Sharing the kinetic energy among the terms of the potential 10 ln r + r⁶

In the continuum in three dimensions, H = −∇² + V(r) (ħ = 1, mass ½), with V(r) = 10 ln r + r⁶. Bound the lowest level E for ℓ = 1, ℓ = 3 and ℓ = 5 by splitting H into two one-term problems. Errors, in brackets, are relative to the kinetic energy.

Bounds are rounded outwards (lower ones down, upper ones up), and the scaled levels ε are rounded down. Errors come from the printed numbers.

Give each term a share x of T = −∇². The lowest level of a sum is at least the sum of the lowest levels, which by scaling are 10[ε − ½ ln(10/x)] for 10 ln r and x^(3/4) ε for r⁶. Each ε is the level for coefficients of unit size. It depends on λ, where the centrifugal term is (λ² − ¼)/r². Validated node counts bound ε from below. The best shares make ⟨T⟩ equal in the pieces' own ground states. Next, λ²/r² can have its own shares y, so that a piece's kinetic part is proportional to x(−d²/dr² − 1/(4r²)) + yλ²/r², and its own λ is λ√(y/x). The best y make the pieces agree on ⟨1/r²⟩ too. Moments are uncertified, as is a piece's slack, which is its energy in the true state minus its lowest level. Errors are measured from the middle of the true level's interval.

For ℓ = 1, λ = 1.5, and the true level has 6.8599 < E < 6.8600, ⟨T⟩ ≈ 8.24 and ⟨1/r²⟩ ≈ 2.25. With ε = 1.64114 and 8.46549, equal shares give 1.433 + 5.034, or E ≥ 6.46 (4.9%), and ⟨T⟩ ≈ 10.0 and 7.55. Shares 0.619 and 0.381 give 2.500 + 4.105, or E ≥ 6.60 (3.2%), with ⟨T⟩ ≈ 8.08 and 8.08, and ⟨1/r²⟩ ≈ 2.43 and 1.92. With both kinds of share:
term | x | y | own λ | ε | level | ⟨1/r²⟩ | share of slack
10 ln r | 0.44 | 0.714 | 1.9108 | 1.81099 | 2.4921 | 2.26 | 61%
r⁶ | 0.56 | 0.286 | 1.0720 | 6.59809 | 4.2713 | 2.26 | 39%
This sums to E ≥ 6.763 (1.2%), so y removes 63% of the error. The radial function r exp(−½(r/b)²) has ⟨H⟩ ≈ 2.5/b² + 3.51578 + 10 ln b + 39.375b⁶. At b = 0.55 that is 8.2645 − 2.4626 + 1.0899, so E ≤ 6.892 (0.39%).

For ℓ = 3, λ = 3.5, and the true level has 20.0328 < E < 20.0329, ⟨T⟩ ≈ 15.7 and ⟨1/r²⟩ ≈ 0.962. With ε = 2.28414 and 18.9027, equal shares give 7.863 + 11.240, or E ≥ 19.10 (5.9%), and ⟨T⟩ ≈ 10.0 and 16.9. Shares 0.32 and 0.68 give 5.631 + 14.155, or E ≥ 19.78 (1.6%), with ⟨T⟩ ≈ 15.6 and 15.6, and ⟨1/r²⟩ ≈ 1.06 and 0.921. With both kinds of share:
term | x | y | own λ | ε | level | ⟨1/r²⟩
10 ln r | 0.15 | 0.375 | 5.5340 | 2.67808 | 5.7823 | 0.964
r⁶ | 0.85 | 0.625 | 3.0012 | 16.0576 | 14.2149 | 0.963
This sums to E ≥ 19.997 (0.23%), so y removes 86% of the error. The radial function r³ exp(−½(r/b)^2.4) has ⟨H⟩ ≈ 6.8974/b² + 4.92724 + 10 ln b + 41.7955b⁶. At b = 0.663 that is 15.6913 + 0.8174 + 3.5499, so E ≤ 20.059 (0.17%).

For ℓ = 5, λ = 5.5, and the true level has 34.2003 < E < 34.2004, ⟨T⟩ ≈ 25.2 and ⟨1/r²⟩ ≈ 0.678. With ε = 2.67263 and 31.7192, equal shares give 11.75 + 18.86, or E ≥ 30.6 (14%), and ⟨T⟩ ≈ 10.0 and 28.3. Shares 0.199 and 0.801 give 7.141 + 26.856, or E ≥ 33.99 (0.83%), with ⟨T⟩ ≈ 25.1 and 25.1, and ⟨1/r²⟩ ≈ 0.735 and 0.666. With both kinds of share:
term | x | y | own λ | ε | level | ⟨1/r²⟩
10 ln r | 0.074 | 0.227 | 9.6330 | 3.18273 | 7.2959 | 0.678
r⁶ | 0.926 | 0.773 | 5.0251 | 28.4837 | 26.8878 | 0.679
This sums to E ≥ 34.183 (0.069%), so y removes 92% of the error. The radial function r⁵ exp(−½(r/b)^2.6) has ⟨H⟩ ≈ 12.5868/b² + 5.79276 + 10 ln b + 53.7635b⁶. At b = 0.707 that is 25.1812 + 2.3255 + 6.7144, so E ≤ 34.222 (0.086%).